The cost of spin 14 in Au⁴⁷⁺

In atomic units and in the continuum, 32 electrons around a fixed charge 79 have H = Σ (pᵢ²/2 − 79/rᵢ) + Σ 1/rᵢⱼ, with 496 pairs. E is the lowest energy, and E′ the lowest with 30 spins up and 2 down (total spin at least 14). Bound Δ = E′ − E.

Final and intermediate bounds are rounded outwards (lower ones down, upper ones up), with their coefficients rounded in the safe direction. Percentages come from the printed numbers.

1. Bare shells. Each spin has n² places at −6241/(2n²). Freely filled, the shells hold 2, 8, 18, 4. At spin 14 they hold 1, 4, 9, 16 up and 1, 1 down. Without repulsion,
E ≥ −(6241/2)·(2 + 8/4 + 18/9 + 4/16) = −156025/8 ≥ −19504,
E′ ≥ −(6241/2)·(2 + 5/4 + 9/9 + 16/16) = −131061/8 ≥ −16383.

2. Screened shells. Let v = δ/(e^(δr) − 1). Lowering the centrifugal 1/r² to v² + δv makes −79v solvable (Eckart), with levels −(79/n − nδ/2)²/2 for all ℓ < n. Once n²δ ≥ 158 a level counts as 0, which is higher. The two fillings give at least
S = −(79 − δ/2)² − 4(79/2 − δ)² − 9(79/3 − 3δ/2)² = −18723 + 1106δ − 49δ²/2, if δ ≥ 79/8, which unbinds n = 4 and leaves 4 of the 32 at zero energy;
S′ = −(79 − δ/2)² − (5/2)(79/2 − δ)² − (9/2)(79/3 − 3δ/2)² − 8(79/4 − 2δ)² = −131061/8 + 1264δ − 359δ²/8.
A cloud with potential Q(1/r − v) turns p²/2 − 79/r into Q/79 of the screened operator plus 1 − Q/79 of the bare one, and each is filled separately.

3. Onsager's inequality. The kernel (1 − e^(−μr))/r < 1/r is positive definite, and completing its square about a potential u(r)/r with u(0) = 0 gives Σ 1/rᵢⱼ ≥ Σ u(rᵢ)/rᵢ − ½∫(u′² + u″²/μ²)dr − 16μ. For u = Q(1 − rv) the integral term is Q²(δ + δ³/(5μ²))(15 − π²)/36, and (15 − π²)/36 < 1/7. Here and below, the rows show each energy's best Q from a scan of integers, and one other.
Q = 32, μ = 1.5δ: E ≥ (32/79)S − (47/79)·19504 − (1024/7 + 1024/(35·1.5²) + 32·1.5/2)δ ≥ −19188 + 264.7δ − 9.925δ², at least −17425 for δ = 13.
Q = 35, μ = 1.6δ: E ≥ (35/79)S − (44/79)·19504 − (1225/7 + 1225/(35·1.6²) + 32·1.6/2)δ ≥ −19158 + 275.7δ − 10.86δ², at least −17410 for δ = 13.
Q = 32, μ = 1.5δ: E′ ≥ (32/79)S′ − (47/79)·16383 − (1024/7 + 1024/(35·1.5²) + 32·1.5/2)δ ≥ −16383 + 328.7δ − 18.18δ², at least −14898 for δ = 9.
Q = 36, μ = 1.7δ: E′ ≥ (36/79)S′ − (43/79)·16383 − (1296/7 + 1296/(35·1.7²) + 32·1.7/2)δ ≥ −16383 + 350.8δ − 20.45δ², at least −14879 for δ = 8.6.

4. Trial states. For this bound, take the fillings 1s² 2p⁶ 2s² 3d¹⁰ 3s² 3p⁶ 4f⁴ and 1s² 2p⁴ 2s¹ 3d⁵ 3s¹ 3p³ 4f⁷ 4s¹ 4p³ 4d⁵, which needn't be the atom's own. Average over determinants and drop exchange. By Newton's theorem each pair repels by at most ⟨1/r⟩ of its later member, so each subshell sees a point charge Z* and can be hydrogenic. Within a nodeless one there is a further factor 1 − C(4n, 2n)/16ⁿ, at most 5/8 for 1s, 0.73 for 2p, 0.78 for 3d and 0.81 for 4f. Some combination of hydrogenic 3d and 4d is orthogonal to the 3d already chosen, and serves as 4d with energy at most −Z*²/32; likewise for 2s, 3s, 3p, 4s and 4p.
1s²: Z* = 79 − 5/16 = 78.6875, energy −2·78.6875²/2 ≤ −6191
2p⁶: Z* = 79 − 2 − 2.5·0.73 = 75.175, energy −6·75.175²/8 ≤ −4238
2s²: Z* = 79 − 8 − 0.5 = 70.5, energy −2·70.5²/8 ≤ −1242
3d¹⁰: Z* = 79 − 10 − 4.5·0.78 = 65.49, energy −10·65.49²/18 ≤ −2382
3s²: Z* = 79 − 20 − 0.5 = 58.5, energy −2·58.5²/18 ≤ −380
3p⁶: Z* = 79 − 22 − 2.5 = 54.5, energy −6·54.5²/18 ≤ −990
4f⁴: Z* = 79 − 28 − 1.5·0.81 = 49.785, energy −4·49.785²/32 ≤ −309
The sum gives E ≤ −15732.
1s²: Z* = 79 − 5/16 = 78.6875, energy −2·78.6875²/2 ≤ −6191
2p⁴ (3↑, 1↓): Z* = 79 − 2 − 1.5·0.73 = 75.905, energy −4·75.905²/8 ≤ −2880
2s¹ (1↑, 0↓): Z* = 79 − 6 = 73, energy −73²/8 ≤ −666
3d⁵ (5↑, 0↓): Z* = 79 − 7 − 2·0.78 = 70.44, energy −5·70.44²/18 ≤ −1378
3s¹ (1↑, 0↓): Z* = 79 − 12 = 67, energy −67²/18 ≤ −249
3p³ (3↑, 0↓): Z* = 79 − 13 − 1 = 65, energy −3·65²/18 ≤ −704
4f⁷ (7↑, 0↓): Z* = 79 − 16 − 3·0.81 = 60.57, energy −7·60.57²/32 ≤ −802
4s¹ (1↑, 0↓): Z* = 79 − 23 = 56, energy −56²/32 = −98
4p³ (3↑, 0↓): Z* = 79 − 24 − 1 = 54, energy −3·54²/32 ≤ −273
4d⁵ (5↑, 0↓): Z* = 79 − 27 − 2 = 50, energy −5·50²/32 ≤ −390
The sum gives E′ ≤ −13631.

Result: Δ ≥ 15732 − 14879 = 853 and Δ ≤ 17410 − 13631 = 3779. So the ground state of Au⁴⁷⁺ has spin at most 13. The bare shells alone give Δ ≥ −651, so the proof needs the screening. The interval from 853 to 3779 is 93.8% as wide as the bare value of Δ, which step 1 puts at 19504 − 16383 = 3121. A numerical mean field gives −16314 and −14045, so Δ ≈ 2269 (uncertified).

Second case. E is the lowest energy, and E′ the lowest with 29 spins up and 3 down (total spin at least 13).

1. Bare shells. Each spin has n² places at −6241/(2n²). Freely filled, the shells hold 2, 8, 18, 4. At spin 13 they hold 1, 4, 9, 15 up and 1, 2 down. Without repulsion,
E ≥ −(6241/2)·(2 + 8/4 + 18/9 + 4/16) = −156025/8 ≥ −19504,
E′ ≥ −(6241/2)·(2 + 6/4 + 9/9 + 15/16) = −542967/32 ≥ −16968.

2. Screened shells. The two fillings give at least
S = −(79 − δ/2)² − 4(79/2 − δ)² − 9(79/3 − 3δ/2)² = −18723 + 1106δ − 49δ²/2, if δ ≥ 79/8, which unbinds n = 4 and leaves 4 of the 32 at zero energy;
S′ = −(79 − δ/2)² − 3(79/2 − δ)² − (9/2)(79/3 − 3δ/2)² − (15/2)(79/4 − 2δ)² = −542967/32 + 1264δ − 347δ²/8.

3. Onsager's inequality. The kernel (1 − e^(−μr))/r < 1/r is positive definite, and completing its square about a potential u(r)/r with u(0) = 0 gives Σ 1/rᵢⱼ ≥ Σ u(rᵢ)/rᵢ − ½∫(u′² + u″²/μ²)dr − 16μ.
Q = 32, μ = 1.5δ: E ≥ (32/79)S − (47/79)·19504 − (1024/7 + 1024/(35·1.5²) + 32·1.5/2)δ ≥ −19188 + 264.7δ − 9.925δ², at least −17425 for δ = 13.
Q = 35, μ = 1.6δ: E ≥ (35/79)S − (44/79)·19504 − (1225/7 + 1225/(35·1.6²) + 32·1.6/2)δ ≥ −19158 + 275.7δ − 10.86δ², at least −17410 for δ = 13.
Q = 32, μ = 1.5δ: E′ ≥ (32/79)S′ − (47/79)·16968 − (1024/7 + 1024/(35·1.5²) + 32·1.5/2)δ ≥ −16968 + 328.7δ − 17.57δ², at least −15431 for δ = 9.4.
Q = 36, μ = 1.7δ: E′ ≥ (36/79)S′ − (43/79)·16968 − (1296/7 + 1296/(35·1.7²) + 32·1.7/2)δ ≥ −16968 + 350.8δ − 19.77δ², at least −15412 for δ = 8.9.

4. Trial states.
1s²: Z* = 79 − 5/16 = 78.6875, energy −2·78.6875²/2 ≤ −6191
2p⁶: Z* = 79 − 2 − 2.5·0.73 = 75.175, energy −6·75.175²/8 ≤ −4238
2s²: Z* = 79 − 8 − 0.5 = 70.5, energy −2·70.5²/8 ≤ −1242
3d¹⁰: Z* = 79 − 10 − 4.5·0.78 = 65.49, energy −10·65.49²/18 ≤ −2382
3s²: Z* = 79 − 20 − 0.5 = 58.5, energy −2·58.5²/18 ≤ −380
3p⁶: Z* = 79 − 22 − 2.5 = 54.5, energy −6·54.5²/18 ≤ −990
4f⁴: Z* = 79 − 28 − 1.5·0.81 = 49.785, energy −4·49.785²/32 ≤ −309
The sum gives E ≤ −15732.
1s²: Z* = 79 − 5/16 = 78.6875, energy −2·78.6875²/2 ≤ −6191
2p⁵ (3↑, 2↓): Z* = 79 − 2 − 2·0.73 = 75.54, energy −5·75.54²/8 ≤ −3566
2s¹ (1↑, 0↓): Z* = 79 − 7 = 72, energy −72²/8 = −648
3d⁵ (5↑, 0↓): Z* = 79 − 8 − 2·0.78 = 69.44, energy −5·69.44²/18 ≤ −1339
3s¹ (1↑, 0↓): Z* = 79 − 13 = 66, energy −66²/18 = −242
3p³ (3↑, 0↓): Z* = 79 − 14 − 1 = 64, energy −3·64²/18 ≤ −682
4f⁷ (7↑, 0↓): Z* = 79 − 17 − 3·0.81 = 59.57, energy −7·59.57²/32 ≤ −776
4s¹ (1↑, 0↓): Z* = 79 − 24 = 55, energy −55²/32 ≤ −94
4p³ (3↑, 0↓): Z* = 79 − 25 − 1 = 53, energy −3·53²/32 ≤ −263
4d⁴ (4↑, 0↓): Z* = 79 − 28 − 1.5 = 49.5, energy −4·49.5²/32 ≤ −306
The sum gives E′ ≤ −14107.

Result: Δ ≥ 15732 − 15412 = 320 and Δ ≤ 17410 − 14107 = 3303. So the ground state of Au⁴⁷⁺ has spin at most 12. The bare shells alone give Δ ≥ −1236, so the proof needs the screening. The interval from 320 to 3303 is 118% as wide as the bare value of Δ, which step 1 puts at 19504 − 16968 = 2536. A numerical mean field gives −16314 and −14520, so Δ ≈ 1794 (uncertified).